Anticommutation bounds for the Kitaev model on a 15-site fragment of the honeycomb lattice

With Pauli matrices X, Y, Z on 15 sites, H is the sum of
−XᵢXⱼ on i–j = 1–2, 3–4, 5–8, 9–11, 10–12, 14–15
−YᵢYⱼ on i–j = 4–5, 6–9, 8–10, 13–15
−3ZᵢZⱼ on i–j = 2–3, 5–6, 7–8, 10–11, 12–13
Bound its lowest eigenvalue E₀.

Bounds are rounded outwards (lower ones down, upper ones up). Percentages come from the printed bounds.

The 15 terms alone give E₀ ≥ −10×1 − 5×3 = −25. If strings P anticommute in pairs, (Σ cP)² = Σ c². Split H into such groups, and add up their minima:
  −X₁X₂ − 3Z₂Z₃ ≥ −√10
  −X₃X₄ − Y₄Y₅ ≥ −√2
  −X₅X₈ − Y₈Y₁₀ − 3Z₇Z₈ ≥ −√11
  −X₉X₁₁ − 3Z₁₀Z₁₁ ≥ −√10
  −X₁₀X₁₂ − 3Z₁₂Z₁₃ ≥ −√10
  −X₁₄X₁₅ − Y₁₃Y₁₅ ≥ −√2
  −Y₆Y₉ − 3Z₅Z₆ ≥ −√10
So E₀ ≥ −4×√10 − 2×√2 − √11 ≥ −18.795.

Halving some terms between two groups does better:
  −X₁X₂ − 1.5Z₂Z₃ ≥ −√3.25
  −X₃X₄ − 1.5Z₂Z₃ ≥ −√3.25
  −0.5X₅X₈ − Y₄Y₅ − 1.5Z₅Z₆ ≥ −√3.5
  −0.5X₅X₈ − 0.5Y₈Y₁₀ − 3Z₇Z₈ ≥ −√9.5
  −X₉X₁₁ − 1.5Z₁₀Z₁₁ ≥ −√3.25
  −0.5X₁₀X₁₂ − 0.5Y₈Y₁₀ − 1.5Z₁₀Z₁₁ ≥ −√2.75
  −0.5X₁₀X₁₂ − 1.5Z₁₂Z₁₃ ≥ −√2.5
  −X₁₄X₁₅ − 0.5Y₁₃Y₁₅ ≥ −√1.25
  −Y₆Y₉ − 1.5Z₅Z₆ ≥ −√3.25
  −0.5Y₁₃Y₁₅ − 1.5Z₁₂Z₁₃ ≥ −√2.5
So E₀ ≥ −4×√3.25 − √3.5 − √9.5 − √2.75 − 2×√2.5 − √1.25 ≥ −18.103.

From above, take a stabilizer state with X₁₄X₁₅ = Z₂Z₃ = Z₅Z₆ = Z₇Z₈ = Z₁₀Z₁₁ = Z₁₂Z₁₃ = +1. The other 9 terms average 0, as each anticommutes with one of these (X₁X₂ with Z₂Z₃, X₃X₄ with Z₂Z₃, X₅X₈ with Z₅Z₆, X₉X₁₁ with Z₁₀Z₁₁, X₁₀X₁₂ with Z₁₀Z₁₁, Y₄Y₅ with Z₅Z₆, Y₆Y₉ with Z₅Z₆, Y₈Y₁₀ with Z₇Z₈, …). So E₀ ≤ −5×3 − 1 = −16.

A Lanczos vector on 32,768 states certifies E₀ ≤ −17.55540. Relative to that upper bound, the groups are 3.1% off and the stabilizer state 8.9%. A moment bound minimizes ⟨H⟩ requiring only ⟨O†O⟩ ≥ 0, for O in the span of 1 and:
  the 45 single Paulis (15 moments after symmetry): no gain over −25
  the 15 terms, knowing only which anticommute (Lovász): E₀ ≥ −18.054, 2.8% off
  the terms, with their true products (102 moments): E₀ ≥ −18.054, 2.8% off
  + all strings on a site or bond (124 moments, 0.1 s): E₀ ≥ −18.054, 2.8% off
  + products of touching terms (221 moments, 0.1 s): E₀ ≥ −17.644, 0.50% off
  + products of any two terms (1030 moments, 1 s): E₀ ≥ −17.55568, 0.0016% off

Uncertified means of each type of term:
term | Lovász | last relaxation | a ground state
XX | 0.508 | 0.428 | 0.428
YY | 0.427 | 0.327 | 0.327
ZZ | 0.886 | 0.912 | 0.912